An exciton in a spherical nanocrystal with an ionized donor

An electron (1) and a hole (2) have the mass ratio m₂/m₁ = 1.5. In excitonic units, without image forces, H = −0.3∇₁² − 0.2∇₂² − 1/r₁ + 1/r₂ − 1/r₁₂, in the continuum ball r < 1, with ψ = 0 at its wall. Enclose E, the lowest L = 0 level.

Bounds are rounded outwards (lower ones, floors and orbital energies down, and upper ones and Ritz values up). Gaps and differences come from the printed numbers.

With T₁ and T₂ the kinetic terms, 0.3T₁ + 0.1T₂ − 1/r₁₂ is hydrogen-like with 1/μ = 0.22, so it's at least −μ/2 ≥ −2.28. The rest, with 0.7T₁ and 0.9T₂, has independent particles. Their orbitals, bounded by local energies and named as in hydrogen, put floors under the first levels. The last column is an estimate from above, from the largest basis below.
level | orbitals | their energies | floor | Ritz value
1 | 1s 1s | −0.72, 3.98 | 0.98 | 2.60
2 | 2p 2p | 2.33, 5.43 | 5.48 | 8.01
3 | 2s 1s | 5.06, 3.98 | 6.76 | 9.12
4 | 1s 2s | −0.72, 10.05 | 7.05 | 11.20
5 | 3d 3d | 5.32, 7.59 | 10.63 | 14.67
Given a floor ρ under level 2, Temple's inequality is E ≥ ⟨H⟩ − variance/(ρ − ⟨H⟩) for ⟨H⟩ < ρ. Lehmann's method optimizes it, and can use any later floor that exceeds the previous level's Ritz value, as at level 2.

Let x₁, x₂ and x₁₂ be the distances in units of the radius. Trial functions are (1 − x₁)(1 − x₂) times a polynomial Q in them.
Q = 1 has, in the unit ball, ⟨−½∇₁²⟩ = 5, ⟨−½∇₂²⟩ = 5, ⟨1/x₁⟩ = 5/2, ⟨1/x₂⟩ = 5/2 and ⟨1/x₁₂⟩ = 25/14. In H these count 0.6, 0.4, −1, 1 and −1 times. So ⟨H⟩ ≈ 3.000 + 2.000 − 2.500 + 2.500 − 1.786, and E ≤ 3.22. With variance 10.85, Temple subtracts 10.85/2.266: E ≥ −1.58, which is weaker than level 1's floor.
Q = 2 − x₁ + 2x₂ − x₁₂ has ⟨−½∇₁²⟩ = 8745/1591, ⟨−½∇₂²⟩ = 17061/3182, ⟨1/x₁⟩ = 4642/1591, ⟨1/x₂⟩ = 3427/1591 and ⟨1/x₁₂⟩ = 18881/9546. So ⟨H⟩ ≈ 3.298 + 2.145 − 2.918 + 2.154 − 1.978, and E ≤ 2.71. With variance 3.178, Temple subtracts 3.178/2.779: E ≥ 1.55.
Q = 11 − 7x₁ + 32x₂ − 12x₁₂ + 3x₁² − 8x₁x₂ − 14x₂² + x₁x₁₂ − 5x₂x₁₂ + 5x₁₂² has ⟨−½∇₁²⟩ ≈ 5.67494, ⟨−½∇₂²⟩ ≈ 5.26780, ⟨1/x₁⟩ ≈ 3.00069, ⟨1/x₂⟩ ≈ 2.17061 and ⟨1/x₁₂⟩ ≈ 2.07800. So ⟨H⟩ ≈ 3.405 + 2.107 − 3.001 + 2.171 − 2.078, and E ≤ 2.61. With variance 0.4203, Temple subtracts 0.4203/2.876: E ≥ 2.45.

All Q up to a given degree, with gaps relative to ⟨1/r₁₂⟩ ≈ 2.07:
degree | functions | level whose floor is used | Lehmann lower | Ritz upper | relative gap | seconds, given the integrals
0 | 1 | 2 | −1.6 | 3.22 | 2.3 | 0.006
1 | 4 | 2 | 1.6 | 2.693 | 0.53 | 0.007
2 | 10 | 2 | 2.517 | 2.6031 | 0.042 | 0.007
3 | 20 | 2 | 2.5876 | 2.59750 | 0.0048 | 0.006
4 | 35 | 2 | 2.5959 | 2.597059 | 5.6e-4 | 0.007
5 | 56 | 2 | 2.59685 | 2.5970275 | 8.6e-5 | 0.009
7 | 120 | 2 | 2.597009 | 2.5970240 | 7.2e-6 | 0.01
9 | 220 | 2 | 2.5970215 | 2.5970239 | 1.2e-6 | 0.04
The first of these printed bounds to beat the floor 0.98 is at degree 1.

At degree 5, keeping only some powers of x₁₂, with the best Ritz value standing for E:
powers | functions | Lehmann | Ritz | E − Lehmann | Ritz − E
0 only | 21 | 2.20 | 2.71 | 0.40 | 0.11
0, 2, 4 | 34 | 2.25 | 2.616 | 0.35 | 0.019
0, 1 | 36 | 2.506 | 2.6048 | 0.091 | 0.0078

The best function's kinetic energies are 3.394 and 2.097, and the central charge contributes −2.998 and 2.177 (uncertified). As the radius varies:
radius | lower | upper
0.6 | 10.1804 | 10.1805
0.8 | 4.9271 | 4.9272
1 | 2.5970 | 2.5971
1.2 | 1.3857 | 1.3858